Is the CCSD density matrix that of any state? Singlet m-benzyne (C₆H₄) with C4–H2 at 1.3 Å, (8e, 8o)

The model geometry, chosen for the singlet, is planar C2v, with these bond lengths in Å: C1–C2, C2–C3 1.35; C1–C6, C3–C4 1.36; C4–C5, C5–C6 1.39; C2–H1 1.07; C4–H2, C6–H4 1.08; C5–H3 1.08. Angles: C3–C4–C5 114°, C6–C5–C4 112°, H2–C4–C5 124°. From there C4–H2 is set to 1.3 Å, the pieces moving rigidly. H is the Coulomb Hamiltonian of 8 electrons in the 8 natural orbitals of a ¹A′ CASSCF/6-31G solution, with 16 inner orbitals (14 a′, 2 a″) kept full. This finite model is defined by its integrals in double precision, and its lower bounds say nothing about the continuum.

Orbitals (Cs labels; main atomic weights):
1 (a′): σ(C3–C4, C4–C5); C4 2s 34%, C3 2p 23%, C5 2p 17%
2 (a′): σ(C3–C4, C4–C5); C4 2p 47%, C5 2p 24%
3 (a″): π(C3–C4, C4–C5); C4 2p 55%, C3 2p 21%
4 (a′): σ(C4–H2); H2 1s 45%, C4 2p 41%
5 (a′): σ*(C4–H2); H2 1s 52%, C4 2p 25%
6 (a″): π*(C3–C4, C4–C5); C4 2p 41%, C3 2p 23%, non-valence 10%
7 (a′): σ*(C3–C4, C4–C5); C4 2p 44%, C3 2s 16%, C5 2p 14%
8 (a′): σ*(C3–C4, C4–C5); C4 2s 29%, C4 2p 19%, C3 2s 14%

The determinant Φ with occupations |22220000⟩ lies at −229.2285 hartree. E is H's lowest singlet eigenvalue, in millihartree (mEh) from there, and −E will be called the correlation energy. Which positivity conditions do the CCSD moments break, and does that take the CCSD energy below E?

Energy bounds are rounded outwards (lower ones down, upper ones up), and the Hartree–Fock, MP2, CCSD and CCSD(T) energies towards E. The bounds' gaps, and the percentages that follow, come from the printed numbers.

⟨H⟩ is linear in the one- and two-electron density matrices (the moments), so its minimum under conditions that every state obeys is a lower bound, here certified in interval arithmetic. The minimizing moments are called the optimum. With annihilators a, occupations n = a†a and their total N, ⟨B†B⟩ ≥ 0 for any linear combination B of monomials aa (D), a†a† (Q) or a†a (G). For aaa (T1) or a†aa (T2), the three-electron terms cancel in ⟨B†B + BB†⟩ ≥ 0. The moments are spin-invariant, and obey the sum rules ⟨X(N − 8)⟩ = ⟨XS_z⟩ = 0 for X = 1 or a†a.

Full CI (924 ¹A′ functions) gives a state Ψ with the leading weights |22220000⟩ 0.950, |22202000⟩ 0.014, |22020200⟩ 0.0091, |21120110⟩ 0.0054, |12120101⟩ 0.0043, |22111100⟩ 0.0034. Ψ proves E ≤ −91.465 and is numerically exact, so a lower bound's gap to that is its own slack. MP2, CCSD (iterated from the CISD amplitudes) and CCSD(T) are floating-point values for the same H, on the restricted Hartree–Fock solution that Φ relaxes to. Its HOMO–LUMO gap is 0.77 hartree. In mEh from Φ, it lies at −0.180, MP2 at −76.184, CCSD at −90.709 and CCSD(T) at −91.182.

The CCSD moments are symmetrized matrix elements between its left (Λ) and right states. They obey the sum rules and give its energy, but since the two states differ, squares need not be positive. Like the optima, they are uncertified. In this selection, n with no arrow counts both spins, and S is an orbital's spin.
rounded mean of | Ψ | CCSD | DQG+T1+T2 | DQG
n₁ | 1.986 | 1.986 | 1.985 | 1.981
n₂ | 1.983 | 1.983 | 1.982 | 1.980
n₃ | 1.965 | 1.966 | 1.965 | 1.959
n₄ | 1.964 | 1.965 | 1.964 | 1.961
n₅ | 0.036 | 0.036 | 0.037 | 0.039
n₆ | 0.035 | 0.034 | 0.035 | 0.041
n₇ | 0.016 | 0.016 | 0.017 | 0.020
n₈ | 0.015 | 0.015 | 0.015 | 0.019
a†₅↑a†₅↓a₄↓a₄↑ | −0.118 | −0.117 | −0.118 | −0.128
a†₆↑a†₆↓a₃↓a₃↑ | −0.096 | −0.095 | −0.097 | −0.106
a†₇↑a†₇↓a₂↓a₂↑ | −0.047 | −0.047 | −0.047 | −0.048
S₃·S₆ | −0.007 | −0.007 | −0.007 | −0.006
S₂·S₇ | −0.005 | −0.005 | −0.005 | −0.005

An eigenvalue is the least value of a condition's mean square over B with coefficients of norm 1. For the CCSD moments:
condition | eigenvalue | its operator B
D | −0.00008 | 0.85 a₆↓a₆↑ − 0.48 a₅↓a₅↑ + 0.13 a₈↓a₅↑ − 0.13 a₈↑a₅↓ + …
Q | −0.00008 | 0.85 a†₃↑a†₃↓ − 0.50 a†₄↑a†₄↓ + …
G | −0.00008 | 0.75 a†₃↑a₆↓ − 0.63 a†₄↑a₅↓ + 0.18 a†₄↑a₈↓ + …
T1 | above −10⁻⁵ | –
T2 | above −10⁻⁵ | –

CCSD violates D, for example on orbitals 2 [σ(C3–C4, C4–C5)], 3 [π(C3–C4, C4–C5)], 6 [π*(C3–C4, C4–C5)] and 7 [σ*(C3–C4, C4–C5)]. Take B₁ = a₃↑a₂↑ and B₂ = a₇↑a₆↑.
rounded mean of | Ψ | CCSD
B₁†B₁ = n₂↑n₃↑ | 0.975035 | 0.975562
B₂†B₂ = n₆↑n₇↑ | 0.001067 | 0.000812
B₁†B₂ = a†₂↑a†₃↑a₇↑a₆↑ | 0.029061 | 0.028358
In the last column the cross term's size exceeds the Cauchy–Schwarz limit √(0.975562×0.000812) = 0.028145. For B = B₁ − 32B₂, ⟨B†B⟩ = 0.975562 + 1024×0.000812 − 64×0.028358 = −0.007862, against 0.207739 in Ψ.

CCSD violates Q, for example on orbitals 2 [σ(C3–C4, C4–C5)], 3 [π(C3–C4, C4–C5)], 6 [π*(C3–C4, C4–C5)] and 7 [σ*(C3–C4, C4–C5)]. Take B₁ = a†₆↑a†₇↑ and B₂ = a†₂↑a†₃↑.
rounded mean of | Ψ | CCSD
B₁†B₁ = (1−n₆↑)(1−n₇↑) = 1 − n₆↑ − n₇↑ + n₆↑n₇↑ | 0.975578 | 0.976127
B₂†B₂ = (1−n₂↑)(1−n₃↑) = 1 − n₂↑ − n₃↑ + n₂↑n₃↑ | 0.001067 | 0.000804
B₁†B₂ = a₇↑a₆↑a†₂↑a†₃↑ = a†₂↑a†₃↑a₇↑a₆↑ | 0.029061 | 0.028358
In the last column the cross term's size exceeds the Cauchy–Schwarz limit √(0.976127×0.000804) = 0.028014. For B = B₁ − 32B₂, ⟨B†B⟩ = 0.976127 + 1024×0.000804 − 64×0.028358 = −0.015489, against 0.208282 in Ψ.

CCSD violates G, for example on orbitals 2 [σ(C3–C4, C4–C5)], 3 [π(C3–C4, C4–C5)], 6 [π*(C3–C4, C4–C5)] and 7 [σ*(C3–C4, C4–C5)]. Take B₁ = a†₇↑a₃↓, B₂ = a†₆↑a₂↓ and B₃ = a†₂↑a₆↓.
rounded mean of | Ψ | CCSD
B₁†B₁ = n₃↓(1−n₇↑) = n₃↓ − n₃↓n₇↑ | 0.976589 | 0.977120
B₂†B₂ = n₂↓(1−n₆↑) = n₂↓ − n₂↓n₆↑ | 0.976021 | 0.976570
B₃†B₃ = (1−n₂↑)n₆↓ = n₆↓ − n₂↑n₆↓ | 0.002060 | 0.001799
B₁†B₂ = a†₃↓a₇↑a†₆↑a₂↓ = −a†₃↓a†₆↑a₇↑a₂↓ | 0.000470 | 0.000468
B₁†B₃ = a†₃↓a₇↑a†₂↑a₆↓ = a†₂↑a†₃↓a₇↑a₆↓ | 0.042457 | 0.041839
B₂†B₃ = a†₂↓a₆↑a†₂↑a₆↓ = −a†₂↑a†₂↓a₆↓a₆↑ | 0.005300 | 0.005280
For B = 6B₁ + B₂ − 134B₃, the last column gives ⟨B†B⟩ = 36×0.977120 + 0.976570 + 17956×0.001799 + 12×0.000468 − 1608×0.041839 − 268×0.005280 = −0.230802, against 3.436969 in Ψ.

The lower bounds L are:
conditions | L | gap over −E | seconds
DQ | −549.783 | 501% | 0.4
DQG | −104.459 | 14% | 0.8
DQG+T1 | −94.937 | 3.8% | 1.7
DQG+T1+T2 | −91.802 | 0.37% | 11
Each comes with an identity ⟨H⟩ − L = a sum of squares, which holds for any moments that obey the sum rules. Split by condition, the certificates found give, in mEh:
certificate | moments | D | Q | G | T1 | T2 | rounding | ⟨H⟩ − L
DQ | Ψ | 203.801 | 254.516 | – | – | – | 0.001 | 458.318
DQ | CCSD | 204.135 | 254.938 | – | – | – | 0.001 | 459.074
DQG | Ψ | 0.924 | 1.676 | 10.392 | – | – | 0.002 | 12.994
DQG | CCSD | 0.928 | 1.624 | 11.198 | – | – | 0.000 | 13.750
DQG+T1 | Ψ | 0.057 | 0.089 | 1.203 | 2.121 | – | 0.002 | 3.472
DQG+T1 | CCSD | 0.040 | 0.015 | 2.035 | 2.137 | – | 0.001 | 4.228
DQG+T1+T2 | Ψ | 0.002 | 0.004 | 0.131 | 0.000 | 0.198 | 0.002 | 0.337
DQG+T1+T2 | CCSD | 0.002 | 0.000 | 0.538 | 0.000 | 0.552 | 0.001 | 1.093

CCSD is at least 0.756 mEh above E (about 0.83% of −E), although no state has its moments. CCSD(T) is at least 0.283 mEh above E (about 0.31% of −E). MP2 is at least 15.281 mEh above E (about 17% of −E).